The scattering length of the potential e^(−r) + r e^(−2r) in the s wave, bounded by its Born series

In the continuum in three dimensions, H = −∇² + g v(r) (ħ = 1, mass ½), with v(r) = e^(−r) + r e^(−2r). At zero energy and ℓ = 0 the radial function R approaches 1 − a/r. How tightly do N Born terms confine a at g = 3 and g = −0.91, and what changes with v multiplied by e^(−r)?

Bounds are rounded outwards (lower ones down, upper ones up), as is the limit on the eigenvalues x, but coefficients in formulas go to the nearest. Percentages, except shares of μ, come from the printed numbers.

Expand r R = Σ(−g)ⁿfₙ from the free solution f₀ = r. Later orders are bounded and solve −fₙ₊₁″ = v fₙ with fₙ₊₁(0) = 0. Then a = m₀g − m₁g² + m₂g³ − …, with mₙ = fₙ₊₁(∞).

v f₀ = r e^(−r) + r²e^(−2r)
f₁ = 19/8 − (2 + r)e^(−r) − (3/8 + r/2 + r²/4)e^(−2r)
m₀ = 19/8 = 2.375
v f₁ = 19e^(−r)/8 − (2 − 11r/8)e^(−2r) − (3/8 + 5r/2 + 5r²/4)e^(−3r) − (3r/8 + r²/2 + r³/4)e^(−4r)
f₂ = 8617/4608 − 19e^(−r)/8 + (5/32 − 11r/32)e^(−2r) + (23/72 + 25r/54 + 5r²/36)e^(−3r) + (15/512 + 37r/512 + 7r²/128 + r³/64)e^(−4r)
m₁ = 8617/4608 ≈ 1.870009
m₂ ≈ 1.608657, m₃ ≈ 1.400757, m₄ ≈ 1.222204, m₅ ≈ 1.066796, m₆ ≈ 0.9312101

These are moments of a positive measure μ on the eigenvalues x of the Birman–Schwinger kernel K = √v (−∇²)⁻¹ √v, and a = ∫ g dμ/(1 + gx). Here Tr K = 5/4 = 1.25 and Tr K² = 5491/6912 ≈ 0.79442, which exceeds each x², so 0 < x < 1/1.12. For g > −1.12, Jensen's inequality for dμ shows that (19g/8)/(1 + 8617g/10944) is below a for repulsion and above it for attraction. For x dμ it gives a ≤ 19g/8 − (8617g²/4608)/(1 + 0.860241g). For (1 − 1.12x)dμ, whose mean is (m₁ − 1.12m₂)/(m₀ − 1.12m₁) ≈ 0.243459, it gives a ≥ 0.385784g/(1 + 0.243459g) + 1.98922g/(1 + 25g/28). With m₀m₂ − m₁² ≈ 0.32363, m₀m₃ − m₁m₂ ≈ 0.31859 and m₁m₃ − m₂² ≈ 0.031649, the two-point Gauss rule sharpens the first formula to (19g/8 + 0.468043g²)/(1 + 0.984443g + 0.0977934g²). Decimals are shown rounded, while these formulas, the Born sums and the bounds use unrounded ones. The tables use such rules for N moments, fixing nodes at the ends of the range as needed (Radau, Lobatto), and gaps are relative to a as found by direct integration.

At g = 3 the series diverges, its radius being below m₀/m₁ ≈ 1.270:
N | Born sum | lower | upper | gap
1 | 7.125 | 1.93 | 7.13 | 221%
2 | −9.705 | 2.11 | 2.55 | 19%
3 | 33.73 | 2.291 | 2.425 | 5.7%
4 | −79.73 | 2.3456 | 2.387 | 1.8%
5 | 217.3 | 2.3472 | 2.35099 | 0.16%
6 | −560.4 | 2.350355 | 2.35079 | 0.019%
7 | 1476 | 2.350363 | 2.3503848 | 0.00093%
Direct integration (uncertified) gives 2.3503828, so the upper bound has 88% of the slack at N = 4.

At g = −0.91 the sector has no bound state, since 0.91 < 1.12:
N | Born sum | lower | upper | gap
1 | −2.161 | −11.53 | −2.16 | 98%
2 | −3.710 | −10.43 | −7.62 | 29%
3 | −4.922 | −10.11 | −9.29 | 8.5%
4 | −5.883 | −9.90 | −9.580 | 3.3%
5 | −6.645 | −9.630 | −9.59060 | 0.41%
6 | −7.251 | −9.5931 | −9.5910957 | 0.021%
7 | −7.732 | −9.591142 | −9.59110452 | 0.00039%
Direct integration (uncertified) gives −9.59110473, so the four-term sum misses by 39% and the Gauss rule by 0.12%.

With v multiplied by e^(−r):
v f₀ = r e^(−2r) + r²e^(−3r)
f₁ = 35/108 − (1/4 + r/4)e^(−2r) − (2/27 + 4r/27 + r²/9)e^(−3r)
m₀ = 35/108 ≈ 0.3240741
v f₁ = 35e^(−2r)/108 + 35r e^(−3r)/108 − (1/4 + r/4)e^(−4r) − (2/27 + 43r/108 + 13r²/36)e^(−5r) − (2r/27 + 4r²/27 + r³/9)e^(−6r)
f₂ = 3911629/58320000 − 35e^(−2r)/432 − (35/1458 + 35r/972)e^(−3r) + (3/128 + r/64)e^(−4r) + (8/625 + 371r/13500 + 13r²/900)e^(−5r) + (5/2916 + 37r/5832 + 7r²/972 + r³/324)e^(−6r)
m₁ = 3911629/58320000 ≈ 0.06707183
m₂ ≈ 0.01505930, m₃ ≈ 0.003418587
Now Tr K = 35/108 ≈ 0.32407 and Tr K² = 17461/324000 ≈ 0.053892, so 0 < x < 1/4.3. For g > −4.3, 0.0494892g/(1 + 0.0649613g) + 0.274585g/(1 + 10g/43) ≤ a ≤ 35g/108 − 0.0670718g²/(1 + 0.224525g). At g = 3 that is 0.6094 ≤ a ≤ 0.61153, around the integrated 0.610561, a gap of 0.35% instead of 5.7%. The Gauss rule (35g/108 + 0.0159816g²)/(1 + 0.256279g + 0.00657203g²) gives a ≥ 0.610539. Numerically, the largest x is 1/4.395 instead of 1/1.146, and its share of μ 90% instead of 89%.